Sums of squares for the gap of a 5-state chain with a matrix-product ground state

On an infinite chain with the states |0⟩, |1⟩, |2⟩, |3⟩, |4⟩, Ω has amplitudes ⋯A(s₁)A(s₂)⋯, where
A(0) = [[0,0,1], [−1,0,0], [0,2,0]]
A(1) = [[0,0,1], [1,0,0], [0,1,0]]
A(2) = [[1,0,0], [0,−1,0], [0,0,−1]]
A(3) = [[0,1,0], [0,0,−1], [−1,0,0]]
A(4) = [[2,0,0], [0,2,0], [0,0,1]]
In H = Σhᵢ, each h projects 2 adjacent sites on the kernel of their density matrix in Ω. Bound the bulk gap Δ.

All bounds are rounded outwards (lower ones down, upper ones up). The percentage width comes from the printed bounds, as does the percentage after “at least”, which is rounded down.

The entries of A(s₁)A(s₂) give the 2-site states that occur in Ω:
(1,1): −|03⟩ − |13⟩ + |22⟩ + 2|24⟩ − |30⟩ + |31⟩ + 2|42⟩ + 4|44⟩
(1,2): 2|00⟩ + |01⟩ + 2|10⟩ + |11⟩ + |23⟩ − |32⟩ + 2|34⟩ + 2|43⟩
(1,3): −|02⟩ + |04⟩ − |12⟩ + |14⟩ + |20⟩ + |21⟩ − |33⟩ + 2|40⟩ + 2|41⟩
(2,1): −|02⟩ − 2|04⟩ + |12⟩ + 2|14⟩ + |20⟩ − |21⟩ + |33⟩ − 2|40⟩ + 2|41⟩
(2,2): −|03⟩ + |13⟩ + |22⟩ − 2|24⟩ − 2|30⟩ − |31⟩ − 2|42⟩ + 4|44⟩
(2,3): −|00⟩ − |01⟩ + |10⟩ + |11⟩ + |23⟩ + |32⟩ − |34⟩ − 2|43⟩
(3,1): −2|00⟩ + 2|01⟩ − |10⟩ + |11⟩ + |23⟩ − |32⟩ − 2|34⟩ − |43⟩
(3,2): −2|02⟩ + 4|04⟩ − |12⟩ + 2|14⟩ − 2|20⟩ − |21⟩ − |33⟩ + 2|40⟩ + |41⟩
(3,3): −2|03⟩ − |13⟩ + |22⟩ − |24⟩ − |30⟩ − |31⟩ − |42⟩ + |44⟩
They span 9 of 25 dimensions. Products of length 2 span all 3×3 matrices and 3 sites have exactly 9 zero-energy states. So on any longer stretch those differ only by their end indices, and Ω is the infinite chain's only one. The range of h, split into the parts P that it does not mix, is the orthogonal complement, spanned by these vectors:
P₁: |00⟩ − |34⟩; |11⟩ − |23⟩; |00⟩ + |01⟩ − |10⟩ + |23⟩ + 2|32⟩; |01⟩ + |10⟩ − |11⟩ − |23⟩ − |32⟩ + |34⟩ − 2|43⟩; |00⟩ − |01⟩ − 2|10⟩ + |11⟩ + |23⟩ − |32⟩ + |34⟩ − |43⟩
P₂: |12⟩ − |33⟩; |12⟩ + |33⟩ + |40⟩; |02⟩ − |04⟩ + |14⟩ − |20⟩ + |40⟩; |04⟩ + |14⟩ + |20⟩ + |21⟩ − |40⟩ − |41⟩; |02⟩ + |20⟩ − 2|21⟩ + |40⟩; 2|02⟩ + 2|04⟩ + |12⟩ + |20⟩ − |40⟩ + |41⟩
P₃: |24⟩ − |42⟩; |03⟩ − |13⟩ + |22⟩ − |24⟩ + |31⟩; |03⟩ + |22⟩ + |24⟩ − 2|31⟩; |13⟩ + |22⟩ + |24⟩ − 2|30⟩ − |44⟩; |13⟩ + 3|22⟩ + 2|30⟩

The transfer map E(X) = ΣA(s)XA(s)ᵀ is [[5,1,2], [2,5,1], [1,5,2]] on X₁₁,X₂₂,X₃₃ and [[3,−1,0], [−1,3,1], [−1,3,1]] on X₁₂,X₂₃,X₃₁ (likewise transposed). From x²(x − 2)²(x − 8)(x² − 7x + 11)² = 0 its top eigenvalue is λ = 8, with left eigenvector L = diag(13, 16, 7) and right R = diag(1, 1, 1). The next in modulus is 4.62, so the correlation length is 1.82.

One site has density matrix [[57,11,0,0,0], [11,36,0,0,0], [0,0,36,0,−13], [0,0,0,36,0], [0,0,−13,0,123]]/288. A single mode Σₓe^(ikx)(Oₓ − ⟨O⟩)Ω is orthogonal to Ω, so Δ is at most its energy f/S, where f and S are the Fourier sums over all x of ⟨O₀†HOₓ⟩ and of the connected Cₓ = ⟨O₀†Oₓ⟩. Cₓ and S come from unrounded values. The 9 best distinct bounds from the |s⟩⟨t|, with k the best multiple of π/2 or π/3 for each O:
O | ⟨O⟩ | C₀, C₁, C₂ | f | k | S | Δ ≤
|0⟩⟨3| | 0 | 1/8, 59/2304, 115/9216 | 0.1467 + 0.006226 cos k | 0 | 0.2353 | 0.650
|0⟩⟨4| | 0 | 41/96, 73/1152, 115/2304 | 0.4901 − 0.03740 cos k | 0 | 0.7896 | 0.574
|1⟩⟨4| | 0 | 41/96, 13/288, 0.0159 | 0.5139 − 0.05227 cos k | 0 | 217/384 | 0.817
|3⟩⟨0| | 0 | 19/96, 59/2304, 115/9216 | 0.2569 − 0.007097 cos k | 0 | 0.3083 | 0.811
|4⟩⟨0| | 0 | 19/96, 73/1152, 115/2304 | 0.1636 − 0.008764 cos k | 0 | 0.5604 | 0.277
|4⟩⟨1| | 0 | 1/8, 13/288, 0.0159 | 0.0971 + 0.0201 cos k | 0 | 101/384 | 0.446
|4⟩⟨2| | −13/288 | 0.123, 0.0513, 29/1296 | 0.0962 + 0.0135 cos k | 0 | 0.294 | 0.374
|4⟩⟨3| | 0 | 1/8, 49/1152, 0.0247 | 0.1008 + 0.0002262 cos k | 0 | 397/1216 | 0.310
|4⟩⟨4| | 41/96 | 0.245, 203/9216, 7/4608 | 0.3120 − 0.07082 cos k | 0 | 0.2892 | 0.834
Optimizing a plane wave of one tensor B that replaces the A's on 1, 2, 3 sites (36, 180, 900 parameters, 5 s) gives Δ ≤ 0.0703, 0.0648, 0.0637 at k = 0.

Lower bounds. Let εₘ be the least nonzero level of m consecutive terms with open ends. Terms more than 1 apart commute, so their products are ≥ 0, and ‖h‖ ≤ 1. Squaring the block and adding its translates, as Knabe did, then gives Δ ≥ (mεₘ − 1)/(m − 1), which no length below makes positive. More flexibly, a semidefinite program makes Σᵢⱼhᵢhⱼ/(m − |i − j|) − γΣhᵢ/m + Y⊗1 − 1⊗Y ≥ 0 on the block, where Y acts on the excited states of m − 1 terms, within each class of strings that they connect. Over all translates Y cancels and only distant products are missing, so H² ≥ γH and Δ ≥ γ.
m | largest matrix | εₘ ≥ | unknowns in Y | γ | seconds
2 | 42 | 0.0749 | 51 | fails (≈ −0.48) | 0.04
3 | 209 | 0.0939 | 2301 | 0.0270 | 7

What mattered at m = 3. Each version of that inequality is limited by a worst block state (uncertified), whose products at distance 0, 1, … add up to about the best γ, in units of its energy. With Y = 0 it has 23, 53, 24% of its energy on successive terms, whereas Y forces equal shares.
version | % of its energy in the leading parts of h | products by distance | γ
Y = 0 | P₂: 38, P₁: 35, P₃: 27 | 1.000, −1.373, 0.062 | none
no products beyond distance 1 | P₂: 41, P₃: 31, P₁: 28 | 1.000, −1.122 | none
full | P₂: 41, P₃: 35, P₁: 24 | 1.0000, −1.0192, 0.0463 | 0.0270
The best trial state puts 24, 40, 36% of its energy in P₁, P₂, P₃.

So 0.0270 ≤ Δ ≤ 0.0637, a width of 58% of the upper bound. The level ε₃ exceeds Δ by at least 47%. A ring of 6 sites has gap 0.0592 (uncertified).